Entropy of a five-state model with exclusions on the square lattice

Each site of the infinite square lattice is in one of the states a, b, c, d, e. Nearest neighbours may not form the pairs bc, bd, be, cd, ce, dd or ee, in either order. All allowed configurations have weight 1. Bound κ = lim Z^(1/N), where Z sums these weights on a rectangle of N sites with free boundaries. The entropy per site is ln κ.

Bounds are rounded outwards (lower ones down, upper ones up), and the gaps between them come from the printed numbers.

Let λₙ and μₙ be the growth factors of Z per row on an open strip and on a cylinder, with rows of n sites. Building Z column by column instead uses a matrix S that is symmetric, because the weights are mirror symmetric. Rayleigh's principle for S, with half of a strip as trial vector, gives κ^(n−m) ≥ λₙ/λₘ for odd m < n, and tr Sⁿ gives κⁿ ≤ μₙ for even n (Calkin–Wilf).

Each growth factor is the top eigenvalue of a transfer matrix T. Rows equivalent under spatial symmetry, exchanging d with e or exchanging b with c form one class. Entry (i, j) sums the weights of all rows of class j that can follow one of class i. Rows that are forbidden, or that nothing can follow, are left out.

Strip of 1, on a, b, d: T = [1 2 2; 1 1 0; 1 0 1], so λ₁ = 3.
Strip of 2, on aa, ab, ad, bb, de: T = [1 4 4 2 2; 1 3 2 1 0; 1 2 3 0 1; 1 2 0 1 0; 1 0 2 0 1] has the characteristic factor x² − 6x − 9, so λ₂ = 3 + 3√2 ≈ 7.2426. Closing it changes nothing, so μ₂ = λ₂.
Strip of 3, on aaa, aab, aad, aba, abb, ada, ade, bab, bac, bad, bbb, dad, dae, ded: T = [1 4 4 2 4 2 4 2 2 8 2 2 2 2; 1 3 2 2 3 2 2 1 1 2 1 0 0 0; 1 2 3 2 2 2 3 0 0 2 0 1 1 1; 1 4 4 1 2 0 0 2 2 8 1 2 2 0; 1 3 2 1 2 0 0 1 1 2 1 0 0 0; 1 4 4 0 0 1 2 2 2 8 0 2 2 1; 1 2 3 0 0 1 2 0 0 2 0 1 1 1; 1 2 0 2 2 2 0 1 0 0 1 0 0 0; 1 2 0 2 2 2 0 0 1 0 0 0 0 0; 1 1 1 2 1 2 1 0 0 1 0 0 0 0; 1 2 0 1 2 0 0 1 0 0 1 0 0 0; 1 0 2 2 0 2 2 0 0 0 0 1 0 1; 1 0 2 2 0 2 2 0 0 0 0 0 1 0; 1 0 2 0 0 1 2 0 0 0 0 1 0 1] maps (59, 34, 34, 42, 23, 42, 23, 21, 20, 20, 14, 21, 20, 14) to (1063, 607, 607, 757, 412, 757, 412, 376, 361, 361, 250, 376, 361, 250), so 607/34 ≤ λ₃ ≤ 361/20. Numerically, λ₃ ≈ 17.951.
Cylinder of 3, on aaa, aab, aad, abb, ade, bbb: T = [1 6 6 6 6 2; 1 5 4 4 2 1; 1 4 5 2 4 0; 1 4 2 3 0 1; 1 2 4 0 3 0; 1 3 0 3 0 1] maps (31, 21, 20, 14, 13, 10) to (459, 308, 295, 207, 192, 146), so 146/10 ≤ μ₃ ≤ 459/31. Numerically, μ₃ ≈ 14.734.
Cylinder of 4, on aaaa, aaab, aaad, aabb, aade, abab, abac, abad, abbb, adad, adae, aded, bbbb, dede: T = [1 8 8 8 8 4 4 16 8 4 4 8 2 2; 1 7 6 6 4 3 3 10 5 2 2 2 1 0; 1 6 7 4 6 2 2 10 2 3 3 5 0 1; 1 6 4 5 2 2 2 4 4 0 0 0 1 0; 1 4 6 2 5 0 0 4 0 2 2 4 0 1; 1 6 4 4 0 3 2 8 4 2 2 0 1 0; 1 6 4 4 0 2 3 8 2 2 2 0 0 0; 1 5 5 2 2 2 2 9 1 2 2 1 0 0; 1 5 2 4 0 2 1 2 4 0 0 0 1 0; 1 4 6 0 4 2 2 8 0 3 2 4 0 1; 1 4 6 0 4 2 2 8 0 2 3 2 0 0; 1 2 5 0 4 0 0 2 0 2 1 4 0 1; 1 4 0 4 0 2 0 0 4 0 0 0 1 0; 1 0 4 0 4 0 0 0 0 2 0 4 0 1] maps (35, 23, 23, 14, 14, 17, 16, 16, 10, 17, 16, 10, 7, 7) to (1335, 876, 876, 540, 540, 645, 617, 617, 381, 645, 617, 381, 264, 264), so 264/7 ≤ μ₄ ≤ 540/14. Numerically, μ₄ ≈ 38.267.

Each eigenvalue lies between a Rayleigh quotient and the largest ratio (Tv)ᵢ/vᵢ of a positive vector (Collatz–Wielandt), and what follows uses those enclosures unrounded, or the exact values. The table takes the best m, and gives the least gap so far in ln κ over the entropy, Δ ≈ 0.905 per site. The time at n = 5 includes finding μ₅.
n | m | κ ≥ | κ ≤ | gap/Δ | time
2 | 1 | 2.4142 | 2.6913 | 12% | <0.01 s
3 | 1 | 2.4461 | – | 11% | <0.01 s
4 | 3 | 2.4719 | 2.4872 | 0.68% | 0.02 s
5 | 3 | 2.4724 | – | 0.66% | 0.07 s
6 | 5 | 2.4728 | 2.4746 | 0.080% | 0.6 s
7 | 5 | 2.4728 | – | 0.080% | 0.6 s
8 | 7 | 2.47283 | 2.47314 | 0.014% | 17 s

Parity matters here: λ₃/λ₂ = 2.4786 exceeds κ and μ₃^(1/3) = 2.452 is below κ.

Altogether 0.90536 ≤ ln κ ≤ 0.90549. With activities exp(∓0.05) for state a, μ₈ gives κ ≤ 2.39998 and κ ≤ 2.54916. By convexity, with κ ≥ 2.47283, its share ρ of the sites obeys 0.5980 ≤ ρ ≤ 0.6081.